The 4pπ level of an electron and the charges 3 and −2 at R = 20 bohr

An electron in ℝ³ has H = −½Δ − 3/r_A + 2/r_B in atomic units, with A and B fixed 20 apart. In ξ = (r_A+r_B)/20 and η = (r_B−r_A)/20, 4pπ has axial angular momentum m = 1, 2 nodes in ξ and no node in η. We enclose the 4pπ eigenvalue E.

Bounds are rounded outwards (lower ones down, upper ones up). Gaps and percentages come from the printed numbers, unless stated otherwise.

At R = 0 the level is the 4p state of charge 1, at −1/32. At large R, 4pπ becomes A's n = 4 parabolic state with n₁ = 2, n₂ = 0, at −9/32. The multipole series −9/32 + 2/R − 8/R² + 16/R³ estimates −0.19925, without proof.

With E = −(1/200)p², 2r_Ar_B(H−E) splits into
X = −∂(ξ²−1)∂ + 1/(ξ²−1) + p²(ξ²−1) − 20ξ on ξ > 1 and Y = −∂(1−η²)∂ + 1/(1−η²) + p²(1−η²) − 100η on |η| < 1.
Let α be X's third eigenvalue, and β Y's lowest. Both grow with p, and they cancel at the p of 4pπ. So any p and λ with α ≥ λ ≥ −β prove E ≥ −(1/200)p², and the reverse inequalities prove the reverse.

For a lower bound take p = 6.35 and λ = 63.5, and put ν = 20/2p = 200/127 and x = 12.7(ξ−1). Expand in Laguerre functions, f = √x e^(−x/2) Σ cₖLₖ⁽¹⁾(x), whose squared norms go as the binomials C(k+1,1). X is the diagonal 25.4(k+1) − ν(ν−1) − 20, plus D†D with D = x d/dx + x/2 − 73/127, minus 6.35/(x+25.4). D†D is a sum of squares that link neighbouring k. The last term is −1/4 plus more squares, since f²x/(x+25.4) is the minimum of (f−d)² + xd²/25.4 over a second series d with coefficients dₖ. Dropping the squares that reach k ≥ 5 can only lower X − 63.5. It leaves a diagonal tail ≥ 67.7 and this form, exact in the proof and rounded here:
−59.26c₀² − 67.71c₁² − 25.37c₂² + 67.78c₃² + 211.7c₄² + (0.07480c₀ + 2c₁)² + 2(−0.9252c₁ + 3c₂)² + 3(−1.925c₂ + 4c₃)² + 4(−2.925c₃ + 5c₄)² + 0.25(c₀ − d₀)² + 0.5(c₁ − d₁)² + 0.75(c₂ − d₂)² + (c₃ − d₃)² + 1.25(c₄ − d₄)² + 0.01969(d₀ − d₁)² + 0.05906(d₁ − d₂)² + 0.1181(d₂ − d₃)² + 0.1969(d₃ − d₄)².
Gaussian elimination, here and below on the exact form, gives the pivots 0.270 (d₀), −59.2 (c₀), 0.577 (d₁), −61.9 (c₁), 0.921 (d₂), 4.40 (c₂), 1.30 (d₃), 27.9 (c₃), 1.42 (d₄), 188 (c₄). Each negative one counts an eigenvalue under λ, and with 2 negative pivots, α ≥ 63.5.

On series Σ (2l+1)uₗPₗ⁽¹⁾(η) of associated Legendre functions, Y + 63.5 has the form Σ C(l+1,2)[(2l+1)(l²+l−36.5)uₗ² + 100(l+2)(uₗ−uₗ₊₁)² + 40.3225(l+2)(l+3)(uₗ−uₗ₊₂)²/(2l+3)]. Dropping the squares that reach l ≥ 11 leaves a tail ≥ 95.5 and this symmetric 10×10 band matrix:
l | diagonal | to l+1 | to l+2 | pivot
1 | 293.3 | −300 | −96.77 | 293
2 | 1388 | −1200 | −345.6 | 1081
3 | 4074 | −3000 | −806.5 | 2482
4 | 9400 | −6000 | −1540 | 4590
5 | 18839 | −10500 | −2605 | 7564
6 | 34406 | −16800 | −4065 | 11940
7 | 58773 | −25200 | −5977 | 20098
8 | 95395 | −36000 | −8404 | 41683
9 | 137220 | −49500 | – | 85460
10 | 142797 | – | – | 100779
With no negative pivot, β ≥ −63.5 and E ≥ −(1/200)(6.35)² ≥ −0.2017.

For an upper bound keep every square, but set the coefficients with k ≥ 5 or l ≥ 11 to zero, which can only raise α and β. At p = 6.3, λ = 63.2 and ν = 100/63, X − 63.2 gives
−59.18c₀² − 67.96c₁² − 26.35c₂² + 65.67c₃² + 208.1c₄² + (0.08730c₀ + 2c₁)² + 2(−0.9127c₁ + 3c₂)² + 3(−1.913c₂ + 4c₃)² + 4(−2.913c₃ + 5c₄)² + 5(−3.913c₄)² + 0.25(c₀ − d₀)² + 0.5(c₁ − d₁)² + 0.75(c₂ − d₂)² + (c₃ − d₃)² + 1.25(c₄ − d₄)² + 0.01984(d₀ − d₁)² + 0.05952(d₁ − d₂)² + 0.1190(d₂ − d₃)² + 0.1984(d₃ − d₄)² + 0.2976d₄²,
with pivots 0.270 (d₀), −59.2 (c₀), 0.578 (d₁), −62.2 (c₁), 0.922 (d₂), 3.26 (c₂), 1.30 (d₃), −15.3 (c₃), 1.72 (d₄), 608 (c₄), so α < 63.2. Y + 63.2 gives Σ C(l+1,2)[(2l+1)(l²+l−36.8)uₗ² + 100(l+2)(uₗ−uₗ₊₁)² + 39.69(l+2)(l+3)(uₗ−uₗ₊₂)²/(2l+3)], which is about −4562 at (u₁, u₂, u₃, u₄, u₅, u₆, u₇, u₈, u₉, u₁₀) = (100, 80, 57, 36, 20, 10, 5, 2, 1, 0). So β < −63.2 and E < −0.1984.

Keeping N Laguerre and L Legendre terms, and tuning p, gives these bounds on E. The spreads are the distances between the two bounds on α, and on β, at the true p.
N | L | α spread | β spread | lower | upper | gap/(−E) | time
0 | 0 | – | – | −0.486 | none | – | 5 ms
4 | 2 | 0.3 | 81 | −0.384 | −0.078 | 153% | 9 ms
4 | 4 | 0.3 | 33 | −0.316 | −0.160 | 78% | 10 ms
4 | 6 | 0.3 | 10 | −0.241 | −0.192 | 25% | 7 ms
4 | 8 | 0.3 | 1 | −0.2042 | −0.1986 | 2.8% | 8 ms
5 | 10 | 0.02 | 0.04 | −0.19974 | −0.19952 | 0.11% | 7 ms
6 | 12 | 0.001 | 0.0006 | −0.1995640 | −0.1995571 | 0.0035% | 9 ms
8 | 14 | 4×10⁻⁶ | 6×10⁻⁶ | −0.199558440 | −0.199558399 | 2.1×10⁻⁵% | 9 ms
10 | 16 | 2×10⁻⁸ | 3×10⁻⁸ | −0.19955840539 | −0.19955840517 | 1.1×10⁻⁷% | 9 ms
The first row, with no squares, solves 12p + 10/p − 100/p² = 118.25. With long cuts but one whole group of squares omitted, the bound is −0.253 without 100(1−η) (27% too low), −0.245 without p²(1−η²) (23% too low), −0.238 without D†D (19% too low) and −0.19972 without the differences of the dₖ (0.081% too low). The estimate −0.19925 was 0.15% too high.

Uncertified, the eigenfunctions of X and Y for 4pπ have ⟨ξ⟩ = 1.402, ⟨ξ²⟩ = 2.060, ⟨η⟩ = 0.891 and ⟨η²⟩ = 0.799. So ⟨1/r_A⟩ = (1/10)(1.402 + 0.891)/(2.060 − 0.799) = 0.182, ⟨1/r_B⟩ = (1/10)(1.402 − 0.891)/(2.060 − 0.799) = 0.0405. Their unrounded values give ⟨−½Δ⟩ = 0.265 and, by the virial theorem, dE/dR = −0.0033.

Changing the number of η nodes from 0, cuts that reach a gap of 0.01% before rounding give:
level | ξ, η nodes | p | N | L | E
4pπ | 2, 0 | 6.3 | 6 | 12 | [−0.19957, −0.19955]
5dπ | 2, 1 | 4.4 | 6 | 13 | [−0.098256, −0.098252]
6fπ | 2, 2 | 3.0 | 5 | 13 | [−0.045415, −0.045409]
7gπ | 2, 3 | 2.0 | 5 | 14 | [−0.019122, −0.019120]
8hπ | 2, 4 | 1.3 | 8 | 15 | [−0.0085496, −0.0085493]